Moment hierarchy for the spin-1/2 XY model in a field on the honeycomb lattice with centred hexagons, J = (1, 0.5), h = 0.8

Spins 1/2 with Pauli matrices X, Y, Z sit on the infinite honeycomb lattice with centred hexagons. Its 2D cell has three sites (A1, A2, B), and A2(0,1) is A2 shifted by (0,1) cells. Each cell's nine bonds form two symmetry classes:
class 1, J₁ = 1: A1–A2, A1–A2(0,1), A1–A2(−1,1) (making a connected net)
class 2, J₂ = 0.5: A1–B, A1–B(−1,0), A1–B(−1,1), A2–B, A2–B(−1,0), A2–B(0,−1) (spokes, making a connected net)
H = Σ J (XᵢXⱼ + YᵢYⱼ) − h Σ Zᵢ counts each bond once, with h = 0.8. Bound the ground-state energy per site, e.

Bounds and proved ranges are rounded outwards (lower ends down, upper ends up). Gaps and percentages come from the printed numbers.

Let t₁, t₂ be the means of ⟨XX + YY⟩ over each class and m(A), m(B) those of ⟨Z⟩ over each letter's sites. Then e = t₁ + t₂ − (8/15)m(A) − (4/15)m(B). Averaged over spin rotations about z, a bond has ⟨XX⟩ = ⟨YY⟩ = t/2. Squares give a first bound. Products are symmetrized, so that anticommuting strings cancel, and a string outside H is bounded by ±1.
Call A1 site 0 and A2, A2(0,1), A2(−1,1), B, B(−1,0), B(−1,1) sites 1 to 6, with T₁ = X₀X₁+X₀X₂+X₀X₃+Y₀Y₁+Y₀Y₂+Y₀Y₃, T₂ = X₀X₄+X₀X₅+X₀X₆+Y₀Y₄+Y₀Y₅+Y₀Y₆ and T₃ = Z₀. For V = −3.62 − 0.61 T₁ − 0.34 T₂ + T₃,
  0 ≤ V² = 13.1044 + 4.4164 T₁ + 2.4616 T₂ − 7.24 T₃ + 0.3721 T₁² + 0.4148 T₁T₂ − 1.22 T₁T₃ + 0.1156 T₂² − 0.68 T₂T₃ + T₃².
On average T₁ = 3t₁, T₂ = 3t₂, T₃ = m(A), T₁² ≤ 24, T₁T₂ ≤ 6 + 6t₂, T₁T₃ = 0, T₂² ≤ 24, T₂T₃ = 0 and T₃² = 1, so 13.2492 t₁ + 9.8736 t₂ − 7.24 m(A) ≥ −28.298.
Call B site 0 and A1, A2, A1(1,0), A2(1,0), A2(0,1), A1(1,−1) sites 1 to 6, with T₁ = X₀X₁+X₀X₂+X₀X₃+X₀X₄+X₀X₅+X₀X₆+Y₀Y₁+Y₀Y₂+Y₀Y₃+Y₀Y₄+Y₀Y₅+Y₀Y₆ and T₂ = Z₀. For V = −1.5 − 0.17 T₁ + T₂,
  0 ≤ V² = 2.25 + 0.51 T₁ − 3T₂ + 0.0289 T₁² − 0.34 T₁T₂ + T₂².
On average T₁ = 6t₂, T₂ = m(B), T₁² ≤ 60 + 12t₁, T₁T₂ = 0 and T₂² = 1, so 0.3468 t₁ + 3.06 t₂ − 3m(B) ≥ −4.984.
Multiplying by 0.07315 and 4/45 and adding gives e ≥ −2.51303 + R, with the remainder R = −0.000006 t₁ + 0.00575 t₂ − 0.00373 m(A) (rounded away from zero). Since t₁ ≤ 2, t₂ ≥ −2 and m(A) ≤ 1, R ≥ −0.01525. So e ≥ −2.5283.

Any state bounds e from above. These repeat a unit along the given cell vectors, perhaps with commuting or disjoint gates on top, so that interval arithmetic can evaluate them on the infinite lattice.
optimized unit | repeated by | e ≤
three unentangled spins | (1,0) (0,1) | −1.3377
three spins with 9 commuting gates exp(−iθSᶻSᶻ), one a bond, in local axes | (1,0) (0,1) | −1.4521
one 15-site cluster | (2,−3) (1,1) | −1.4347
one 15-site cluster joined by three 4-site and one 3-site gate | (2,−3) (1,1) | −1.4669

The matrix ⟨P†Q⟩ over any list of operators is positive semidefinite in every state. A ground state averaged over symmetries keeps its energy, so entries can be equated under translations and 12 point operations, and many vanish or coincide by spin symmetries and time reversal. Optimizing over the remaining entries, or moments, is a semidefinite program, whose dual certificate is verified in interval arithmetic. Lists are centred on A1 and B, with 1 included, and reach is the sum of an operator's sites' distances from the centre, in bonds. For example, with A1, A2, B, A2(0,1) as sites 0 to 3, the matrix's real part includes
P \ Q | X₀ | X₁ | X₂ | iZ₀Y₂ | iZ₀Y₃
X₀ | 1 | (1/2)t₁ | (1/2)t₂ | (1/2)t₂ | (1/2)t₁
X₁ | (1/2)t₁ | 1 | (1/2)t₂ | 0 | 0
X₂ | (1/2)t₂ | (1/2)t₂ | 1 | −⟨Z₀Z₂⟩ | 0
iZ₀Y₂ | (1/2)t₂ | 0 | −⟨Z₀Z₂⟩ | 1 | (1/2)t₂
iZ₀Y₃ | (1/2)t₁ | 0 | 0 | (1/2)t₂ | 1

rung | operators added (how many at each centre) | moments | e ≥ | relative gap to −1.4669 | uncertified t₁, t₂, m(A), m(B) | seconds
1 | X, Y, Z to reach 1 (21+21); H's own bond strings to reach 1 (12+12) | 22 | −1.7915 | 22% | −1.25, −0.22, 0.15, 0.89 | <0.1
2 | X, Y, Z to reach 3 (111+111); H's own bond strings to reach 4 (84+84) | 242 | −1.7915 | 22% | −1.25, −0.22, 0.15, 0.89 | 0.5
3 | other Pauli strings on bonds to reach 2 (84+84) | 457 | −1.5683 | 6.9% | −1.12, −0.13, 0.16, 0.87 | 0.9
4 | products of spins two steps apart to reach 2 (189+189) | 1144 | −1.5359 | 4.7% | −1.11, −0.10, 0.16, 0.91 | 4
5 | X, Y, Z to reach 6 (381+381); H's own bond strings to reach 5 (144+144); other Pauli strings on bonds to reach 4 (294+294) | 3454 | −1.5202 | 3.6% | −1.10, −0.09, 0.16, 0.92 | 55
Three-spin products live on connected triples.

Starting from rung 4's −1.5359, each group of operators is either dropped or extended by one shell, and the extensions' gains were used to choose rung 5:
operators | e ≥ if dropped | next reach (how many) | moments | e ≥ if extended
X, Y, Z | −1.5585 | 4 (183+183) | 1455 | −1.5312
H's own bond strings | −1.5523 | 5 (144+144) | 1470 | −1.5347
other Pauli strings on bonds | −1.5674 | 3 (210+210) | 1596 | −1.5282
products of spins two steps apart | −1.5683 | 3 (405+405) | 2053 | −1.5310
three-spin products | absent | 2 (405+405) | 2255 | −1.5231
Dropping products of spins two steps apart costs most, 0.0324 or 47% of that rung's gap. Of the extensions that were run, that of three-spin products gains most, 0.0128 or 19% of that rung's gap.

Rung 5 raises the −2.5283 worked out above to −1.5202, with a separate certificate that isn't printed. So −1.5202 ≤ e ≤ −1.4669, which is 0.1292 to 0.1825 below the unentangled state's −1.3377. Diagonalizing 12 sites with periods (2,−2) (1,1) gives an uncertified −1.5331, which the lower bound rules out for the infinite lattice. Minimizing and maximizing a mean under rung 4 and e ≤ −1.4669 bounds it too.
symmetry-averaged mean | rung 5, uncertified | best trial state | proved range
t₁ | −1.102 | −1.066 | −1.186 to −0.878
t₂ | −0.087 | −0.041 | −0.342 to 0.027
m(A) | 0.160 | 0.183 | not run
m(B) | 0.922 | 0.982 | ≥ 0.329
XX on A1–A1(1,0) (2 steps) | 0.422 | not run | 0.238 to 0.520
XX on A1–A2(1,0) (2 steps) | −0.376 | not run | −0.522 to −0.083
XX on A1–A2(0,−1) (3 steps) | −0.403 | not run | −0.558 to −0.069
XX on A1–B(1,0) (3 steps) | −0.023 | not run | not run
XX on A1–A1(2,0) (4 steps) | 0.399 | not run | not run

At other values of h, rung 4 and a state with commuting gates, its repeating unit and angles chosen afresh for each row, give these bounds, beside the rung's uncertified means:
h | e ≥ | e ≤ | relative gap | t₁ | t₂ | m(A) | m(B) | XX on A1–A1(1,0)
0.2 | −1.3642 | −1.2363 | 10% | −1.06 | −0.28 | 0.02 | 0.34 | 0.40
0.4 | −1.4017 | −1.2881 | 8.8% | −1.09 | −0.22 | 0.06 | 0.62 | 0.41
0.6 | −1.4609 | −1.3659 | 7.0% | −1.11 | −0.15 | 0.10 | 0.81 | 0.42
1 | −1.6223 | −1.5466 | 4.9% | −1.10 | −0.07 | 0.21 | 0.95 | 0.43
1.2 | −1.7182 | −1.6495 | 4.2% | −1.07 | −0.05 | 0.27 | 0.97 | 0.42
1.6 | −1.9373 | −1.8809 | 3.0% | −0.96 | −0.02 | 0.40 | 0.99 | 0.40